The saturation field of the spin-(½, 3/2) XXZ sawtooth chain with single-ion anisotropy

Each cell n ∈ ℤ has spins aₙ and bₙ of lengths ½ and 3/2 (ħ = 1), and

H = H₀ − h Sᶻ_total, with H₀ = Σₙ [−(aˣₙbˣₙ + aʸₙbʸₙ) − (bˣₙaˣₙ₊₁ + bʸₙaʸₙ₊₁) − 1.5 (aᶻₙbᶻₙ + bᶻₙaᶻₙ₊₁) + 2 (aˣₙaˣₙ₊₁ + aʸₙaʸₙ₊₁) + 3 aᶻₙaᶻₙ₊₁ + 0.5 (bᶻₙ)²].

Bracket h_sat, the least h at which the polarized state is a ground state.

Bounds and percentage ranges are rounded outwards (lower ends down, upper ends up). Excesses come from the printed numbers.

The polarized state has ⟨H₀⟩ = −2 × 1.5 × 3/4 + 3 × 1/4 + 0.5 × 9/4 = −0.375 per cell. A magnon (one spin lowered by a step) of momentum k costs an eigenvalue of h + T, where the Hermitian matrix T has

T_aa = 1.5 + 2 cos k, T_bb = 0.5, T_ab = −0.5√3 (1 + e^(−ik)).

With u = cos k, det(h + T) = h² + 2uh + 2h − 0.5u − 0.75. This is h² + 4h − 1.25 at k = 0 and (h − 0.5)(h + 0.5) at k = π. Over all k, the largest root in h occurs at k = π. Below it a magnon lowers the energy, so h_sat ≥ h₁ = 0.5, where det(h + T) = 0.5(u + 1).

For each spin let ν = s − Sᶻ and β = S⁺/√(2s). Then, summing the quadratic form over sites, H = const + β†(h + T)β + V, with

V = Σₙ [−1.5 [ν(aₙ)ν(bₙ) + ν(bₙ)ν(aₙ₊₁)] + 3 ν(aₙ)ν(aₙ₊₁) + (h + 2) ν(bₙ)(ν(bₙ) − 1)/3].

At h = 0.5, with |A|² = A†A, β†(h + T)β = Σₙ [(1/12) |3a⁺ₙ − 2b⁺ₙ + 3a⁺ₙ₊₁|² + (1/4) |a⁺ₙ + a⁺ₙ₊₁|²]. Magnons attract through ν(aₙ)ν(bₙ) and ν(bₙ)ν(aₙ₊₁), so h₁ might not suffice.

N magnons that change H₀ by E prove h_sat ≥ −E/N. A site named twice is lowered twice. On Bloch sums of the magnon pairs a₁b₁, a₁b₂, b₁a₂ and b₁b₂ with momentum π, H₀ changes by [[0.5, −1, 1, 0.5√3], [−1, 2, 0, −0.5√3], [1, 0, 0.5, −0.5√3], [0.5√3, −0.5√3, −0.5√3, 1]], with lowest level at most −1.2005, so h_sat ≥ 0.6002, above h₁. Each row below limits the span from the first magnon to the last, in sites ordered a₁, b₁, a₂, …, which cramps the larger N.

N | greatest span | states | momentum | mean span | h_sat ≥ | above h₁?
2 | 48 | 97 | π | 1.4 | 0.6239 | yes
3 | 24 | 601 | 0 | 2.6 | 0.6015 | yes
4 | 12 | 668 | 0 | 8.1 | 0.5971 | yes
5 | 8 | 496 | 0 | 5.9 | 0.5560 | yes
6 | 6 | 269 | 0 | 5.9 | 0.4531 | no

The two magnons favour a₁b₁ (39%), b₁a₂ (39%) and b₁b₂ (13%), with the rest spread over other configurations.

From above, H is the sum of the translates of

K = −(aˣ₁bˣ₁ + aʸ₁bʸ₁) − (bˣ₁aˣ₂ + bʸ₁aʸ₂) − (3/2) (aᶻ₁bᶻ₁ + bᶻ₁aᶻ₂) + 2 (aˣ₁aˣ₂ + aʸ₁aʸ₂) + 3 aᶻ₁aᶻ₂ + (1/2) (bᶻ₁)² − h[(1/2) (aᶻ₁ + aᶻ₂) + bᶻ₁],

whose polarized state lies below all its states with 1, 2, 3 and 4 magnons beyond h ≈ 0.500, 0.8333, 0.500 and 0.080 respectively (no larger number needs more than the highest of these), so h_sat ≤ 0.834. Longer runs of sites, and added terms that cancel between translates, give these upper bounds:

best cluster tried of each length | equal shares | best terms added | excess over 0.6239 | time
a₁b₁a₂ | 0.834 | 0.834 | 34% | 0.06 s
a₁…b₂ | 1.595 | 0.834 | 34% | 0.1 s
a₁…a₃ | 0.744 | 0.697 | 12% | 0.2 s
a₁…b₃ | 1.305 | 0.669 | 7.2% | 0.6 s
a₁…a₄ | 0.707 | 0.642 | 2.9% | 3 s

So 0.6239 ≤ h_sat ≤ 0.642, which exceeds h₁ by 24.7 to 28.4%. The lower bound comes from the row with N = 2 and greatest span 48, and the upper from the row a₁…a₄, by separate certificates that are not printed.

With coupling g on (bᶻₙ)², and 2, 3 and 4 magnons kept within spans of only 32, 16 and 10 sites, which can understate or hide their binding:

g | h₁ | reached at | from 2 to 4 magnons | best upper bound on a₁…b₃
0.25 | 0.5 | k = π | not needed | 0.5001
0.75 | (−7 + √97)/4 ≈ 0.7122 | k = 0 | 0.9337 (N = 3) | 0.9939
1 | (−3 + 2√7)/2 ≈ 1.1458 | k = 0 | 1.2752 (N = 3) | 1.3377
1.5 | (−2 + √37)/2 ≈ 2.0414 | k = 0 | no clear gain | 2.0632
2 | (−1 + 4√3)/2 ≈ 2.9641 | k = 0 | not needed | 2.9642